Barta and Temple with polynomials for a quartic potential in a disc

(a) A particle in the unit disc, with ψ = 0 on the boundary, has H = −∇² + V with V = 2r⁴ (ħ²/2m = 1). E₀ is its lowest energy with angular momentum ℓ = 1. Enclose E₀.
(b) As in (a), with V = 20r⁴.

Bounds are rounded outwards (lower ones down, upper ones up), the second level without V is rounded down, and energy variances are rounded up. Gaps and percentages come from the rounded numbers as printed.

(a) Writing ψ = re^(iθ)f(r) makes f a radial function in 4 dimensions, with ∇²f = f″ + 3f′/r and weight r³.

If f > 0 inside, Barta's inequality gives E₀ ≥ inf U, where U = Hf/f.

For f = (1 − r²)(1 − r²/2) = 1 − 3r²/2 + r⁴/2, Hf = 12 − 12r² + 2r⁴ − 3r⁶ + r⁸, and
  (2 − r²)(U − 12) = 12r² + 4r⁴ − 2r⁶ = r⁴(4 − 2r²) + 12r² ≥ 0
so E₀ ≥ 12.

Without V the second level of this sector is j² > 49, with j the second zero of the Bessel function of order 1. As
  V = 2r⁴ ≥ 0
H's second level is E₁ ≥ 49 = ρ. If E₁ ≥ ρ, then (H − E₀)(H − ρ) ≥ 0, so a state of mean energy η < ρ and variance σ² gives Temple's bounds η − σ²/(ρ − η) ≤ E₀ ≤ η.

For f = 1 − 7r²/4 + 11r⁴/12 − r⁶/6, (H − 15)f = −1 + 17r²/4 − 15r⁴/4 − r⁶ + 11r⁸/6 − r¹⁰/3. Averaging over the normalized measure, ⟨rⁿ⟩ = 4/(n + 4). Then
  ‖f‖² = ⟨1 − 7r²/2 + 235r⁴/48 − 85r⁶/24 + 205r⁸/144 − 11r¹⁰/36 + r¹²/36⟩ = 1 − 7/3 + 235/96 − 17/12 + 205/432 − 11/126 + 1/144 = 557/6048
  (f, (H − 15)f) = ⟨−1 + 6r² − 581r⁴/48 + 77r⁶/8 − 9r⁸/16 − 23r¹⁰/6 + 175r¹²/72 − 11r¹⁴/18 + r¹⁶/18⟩ = −1 + 4 − 581/96 + 77/20 − 3/16 − 23/21 + 175/288 − 11/81 + 1/90 = −17/9072
  ‖(H − 15)f‖² = ⟨1 − 17r²/2 + 409r⁴/16 − 239r⁶/8 + 91r⁸/48 + 95r¹⁰/4 − 187r¹²/12 − 7r¹⁴/6 + 145r¹⁶/36 − 11r¹⁸/9 + r²⁰/9⟩ = 1 − 17/3 + 409/32 − 239/20 + 91/144 + 95/14 − 187/48 − 7/27 + 29/36 − 2/9 + 1/54 = 877/30240
so η = 15 + (−17/9072)/(557/6048) = 25031/1671 and σ² = (877/30240)/(557/6048) − (34/1671)² < 0.315. Thus E₀ ≥ 25031/1671 − 0.315/(49 − 25031/1671) > 14.97039.

So 14.97039 ≤ E₀ ≤ 14.97966, a gap of 0.063% of the kinetic energy (14.7). Numerically (uncertified) E₀ ≈ 14.970872. On the same scale the lower bounds 12.00000 and 14.97039 miss it by 20% and 0.0033%, and the upper by 0.060%.

(b) For f = (1 − r²)(1 − r²/2) = 1 − 3r²/2 + r⁴/2, Hf = 12 − 12r² + 20r⁴ − 30r⁶ + 10r⁸, and
  (2 − r²)(U − 12) = 12r² + 40r⁴ − 20r⁶ = r⁴(40 − 20r²) + 12r² ≥ 0
so E₀ ≥ 12.

As
  V = 20r⁴ ≥ 0
H's second level is E₁ ≥ 49 = ρ.

For f = 1 − 3r²/2 + r⁴/2, (H − 18)f = −6 + 15r² + 11r⁴ − 30r⁶ + 10r⁸. Averaging over the normalized measure, ⟨rⁿ⟩ = 4/(n + 4). Then
  ‖f‖² = ⟨1 − 3r² + 13r⁴/4 − 3r⁶/2 + r⁸/4⟩ = 1 − 2 + 13/8 − 3/5 + 1/12 = 13/120
  (f, (H − 18)f) = ⟨−6 + 24r² − 29r⁴/2 − 39r⁶ + 121r⁸/2 − 30r¹⁰ + 5r¹²⟩ = −6 + 16 − 29/4 − 78/5 + 121/6 − 60/7 + 5/4 = −1/210
  ‖(H − 18)f‖² = ⟨36 − 180r² + 93r⁴ + 690r⁶ − 899r⁸ − 360r¹⁰ + 1120r¹² − 600r¹⁴ + 100r¹⁶⟩ = 36 − 120 + 93/2 + 276 − 899/3 − 720/7 + 280 − 400/3 + 20 = 37/14
so η = 18 + (−1/210)/(13/120) = 1634/91 and σ² = (37/14)/(13/120) − (4/91)² < 24.4. Thus E₀ ≥ 1634/91 − 24.4/(49 − 1634/91) > 17.17.

So 17.17 ≤ E₀ ≤ 17.96, a gap of 5.3% of the kinetic energy (14.9). Numerically (uncertified) E₀ ≈ 17.391. On the same scale the lower bounds 12.00 and 17.17 miss it by 36% and 1.5%, and the upper by 3.8%.